Critical couplings of the well e^(−r⁴) in two dimensions, from Birman–Schwinger traces

In the continuum in two dimensions, H = −∇² − g v(r) (ħ = 1, mass ½), with v(r) = e^(−r⁴). Bound states with |m| = 1 appear at couplings g₁ < g₂ < …. Bound the first two from the sums Tₙ = Σⱼ gⱼ⁻ⁿ, then repeat for |m| = 2 and for |m| = 3.

Bounds are rounded outwards (lower ones down, upper ones up). Percentages come from the printed numbers.

At zero energy the radial function is r f, with f″ + 3f′/r = −g v f and f(0) = 1. It decays when the Jost function D(g) = f(∞) vanishes. Expanding f = Σ(−g)ⁿfₙ gives f₀ = 1 and fₙ₊₁(r) = ∫₀^r s v(s) [1 − (s/r)²] fₙ(s) ds/2, and these nested integrals were enclosed with piecewise Taylor polynomials in 0.2 s. With D = Σ(−g)ⁿdₙ:

d₁ = ∫ r v dr/2 = √π/8 ≈ 0.2215567
d₂ ≈ 0.01371327, d₃ ≈ 0.0003945025, d₄ ≈ 6.543672×10⁻⁶, d₅ ≈ 7.057321×10⁻⁸, d₆ ≈ 5.344180×10⁻¹⁰

Decimals are shown rounded, and later steps use unrounded values. D is the determinant Π(1 − g/gⱼ) of a positive kernel, so T₁ = d₁, T₂ = d₁T₁ − 2d₂, and so on by Newton's identities:

T₂ ≈ 0.04908739 − 0.02742654 ≈ 0.02166085
T₃ ≈ 0.0047991070 − 0.0030382668 + 0.0011835074 ≈ 0.002944348
T₄ ≈ 0.0006523400 − 0.0002970410 + 0.00008740468 − 0.00002617469 ≈ 0.0004165290
T₅ ≈ 0.00005935651, T₆ ≈ 8.471100×10⁻⁶

Positivity means Tₙ^(−1/n) < g₁ < Tₙ₋₁/Tₙ. By Bonferroni's inequalities, the first zero of D cut off at order n is a lower bound for odd n and an upper one for even n. A validated node count gives 7.0040877 < g₁ < 7.0040878, and brackets give each printed bound's relative error, from the middle of that interval.

n | Tₙ^(−1/n) | Tₙ₋₁/Tₙ | zero at order n
1 | 4.51 (36%) | none | 4.51 (36%)
2 | 6.79 (3.1%) | 10.23 (46%) | none
3 | 6.977 (0.39%) | 7.36 (5.1%) | 6.83 (2.5%)
4 | 6.9998 (0.061%) | 7.069 (0.93%) | 7.019 (0.21%)
5 | 7.00335 (0.011%) | 7.018 (0.20%) | 7.00332 (0.011%)
6 | 7.00395 (0.0020%) | 7.0070 (0.042%) | 7.004119 (0.00045%)

Four traces also define a 2×2 Ritz problem, (T₁ − gT₂)(T₃ − gT₄) = (T₂ − gT₃)², or g² − 80.71524g + 518.5542 = 0. Its roots G₁ ≈ 7.0382 and G₂ ≈ 73.677 give g₁ ≤ 7.039, 1.9 times closer than T₃/T₄, and g₂ ≤ 73.7. Taking G₂⁻⁴ ≈ 3.39×10⁻⁸ out of T₄ raises that trace's bound from 6.99984 to g₁ ≥ 6.99999, which removes 3.5% of its error. Taking G₁⁻² ≈ 0.020187 out of T₂ gives g₂ ≥ 26.0, which is 18% below the node count's g₂ ≈ 31.869.

For |m| = 2, the kernel is [1 − (s/r)⁴]/4:
d₁ = ∫ r v dr/4 = √π/16 ≈ 0.1107784
d₂ ≈ 0.004459346, d₃ ≈ 0.00009390705, d₄ ≈ 1.219866×10⁻⁶
T₂ ≈ 0.0122718463 − 0.0089186926 ≈ 0.003353154
T₃ ≈ 0.0003714569 − 0.0004939991 + 0.0002817211 ≈ 0.0001591789
T₄ ≈ 0.00001763358290 − 0.00001495287354 + 0.00001040286951 − 4.87946241×10⁻⁶ ≈ 8.204116×10⁻⁶
Then g² − 172.7137g + 2942.331 = 0, so 18.685 ≤ g₁ ≤ 19.17 and, from T₂, 39.8 ≤ g₂ ≤ 154.

For |m| = 3, the kernel is [1 − (s/r)⁶]/6:
d₁ = ∫ r v dr/6 = √π/24 ≈ 0.07385224
d₂ ≈ 0.002194346, d₃ ≈ 0.00003628950, d₄ ≈ 3.858913×10⁻⁷
T₂ ≈ 0.005454154 − 0.004388693 ≈ 0.001065461
T₃ ≈ 0.000078686699 − 0.000162057403 + 0.000108868488 ≈ 0.00002549778
T₄ ≈ 1.8830686×10⁻⁶ − 2.3379909×10⁻⁶ + 2.6800607×10⁻⁶ − 1.5435653×10⁻⁶ ≈ 6.815731×10⁻⁷
Then g² − 304.6415g + 9833.462 = 0, so 34.80 ≤ g₁ ≤ 36.8 and, from T₃, 57.4 ≤ g₂ ≤ 268.

In these two cases node counts give g₁ ≈ 18.762 and 35.177, and g₂ ≈ 53.314 and 79.283, so g₂/g₁ goes from 4.55 to 2.84 and 2.25. Bargmann's 1/T₁ now falls short of g₁ by 52% and 62%, and T₂^(−1/2) by 8.0% and 13%. These intervals don't order the second |m| = 1 level and the first |m| = 3 level, which the node count puts at g ≈ 31.869 and 35.177.